Saturation field of competing exchange on a modulated dice lattice, J = (−1, 0.8, 0.4)

Spins 1/2 sit on an infinite dice lattice with a periodic pattern of couplings. Its 2D cell has three sites (A, B1, B2), and B1(−1,1) is B1 shifted by (−1,1) cells. Each cell's six bonds form three symmetry classes:
class 1, J₁ = −1: A–B1, A–B2 (making three-site paths)
class 2, J₂ = 0.8: A–B1(−1,1), A–B2(−1,1) (making three-site paths)
class 3, J₃ = 0.4: A–B1(−1,0), A–B2(0,1) (making three-site paths)
H = Σ J Sᵢ·Sⱼ − h Σ Sᶻᵢ counts each bond once, with ħ = 1. Bound h*, the least h at which the fully polarized state is a ground state.

Bounds are rounded outwards (lower ones down, upper ones up). Gaps come from the printed bounds.

Let p₁, p₂, p₃ average the singlet projector Π = 1/4 − S·S by class, and n average ν = 1/2 − Sᶻ. A cell's energy exceeds the polarized state's by 2p₁ − 1.6 p₂ − 0.8 p₃ + 3hn. Since 0 ≤ Πᵢⱼ ≤ νᵢ + νⱼ, and the antiferromagnetic couplings sum to 2.4 at A and 1.2 at B1, h* ≤ 2.4.

Give a magnon, or one flipped spin, the amplitudes u = 6, 3, 5 on A, B1, B2, changing sign with each step along the second axis. A bond's Π is then (Δu)²/2, and by class Σ(Δu)² is 1² + 3² = 10, 9² + 11² = 202 and 3² + 11² = 130. So h* ≥ (−10 + 0.8 × 202 + 0.4 × 130)/(2 × 70) = 509/350 > 1.454.

This optimized state lies below the polarized one for h under its entry, by interval arithmetic.
state | h* ≥
one magnon, with Bloch phases (90°, −93°) per cell | 1.455
A search for compact bound states of two, three or four magnons found none that beats one magnon.

Spread the coefficients of 2p₁ − 1.6 p₂ − 0.8 p₃ + 3hn over a cluster to make an operator W, perhaps with added terms whose weights cancel over equivalent places. If W ≥ 0, then summing its symmetry copies shows that no state lies below the polarized one, so h* ≤ h. Here is one of 12 clusters tried with tuned weights, the best trade-off of bound and simplicity in its size range:
I, a square with two of its ten neighbours: A, B1, A(1,0), B2(0,1), B1(−1,1), B1(0,1)
The table has the best h at which a search by Newton's method certified each, to 0.001, with the number of free weights in brackets.
cluster | sites | equal weights | tuned weights | added pair terms | added three-site terms | gap relative to 1.455 | seconds
I | 6 | 1.981 | 1.456 (7) | 1.456 (15) | 1.456 (20) | 0.069% | 0.5

At h = 1.46, number the sites of I from 1 to 6 and share out these weights evenly:
Π, class 1, total 2: 2 over 1–2
Π, class 2, total −1.6: 0 over 1–5; −1.6 over 3–4; 0 over 3–6
Π, class 3, total −0.8: −0.4 over 1–4; −0.4 over 2–3
ν, A sites, total 1.46: −0.1 over 1; 1.56 over 3
ν, B sites, total 2.92: 0.708 over 2; 2.207 over 4; 0.002 over 5; 0.003 over 6
With 1 to 6 flipped spins, W's lowest levels are 0.0020, 0.0042, 0.0072, 0.10, 0.63, 4.4. Interval Cholesky factorization proves W ≥ 0.0019 outside the polarized state, where it vanishes, so h* ≤ 1.46. The table's 1.456 comes from a separate certificate at that h, with the weights tuned to seven decimals.

The best upper bound is the table's entry for I with tuned weights, whose certificate isn't printed. So 1.455 ≤ h* ≤ 1.456. The two sides are only 0.001 apart.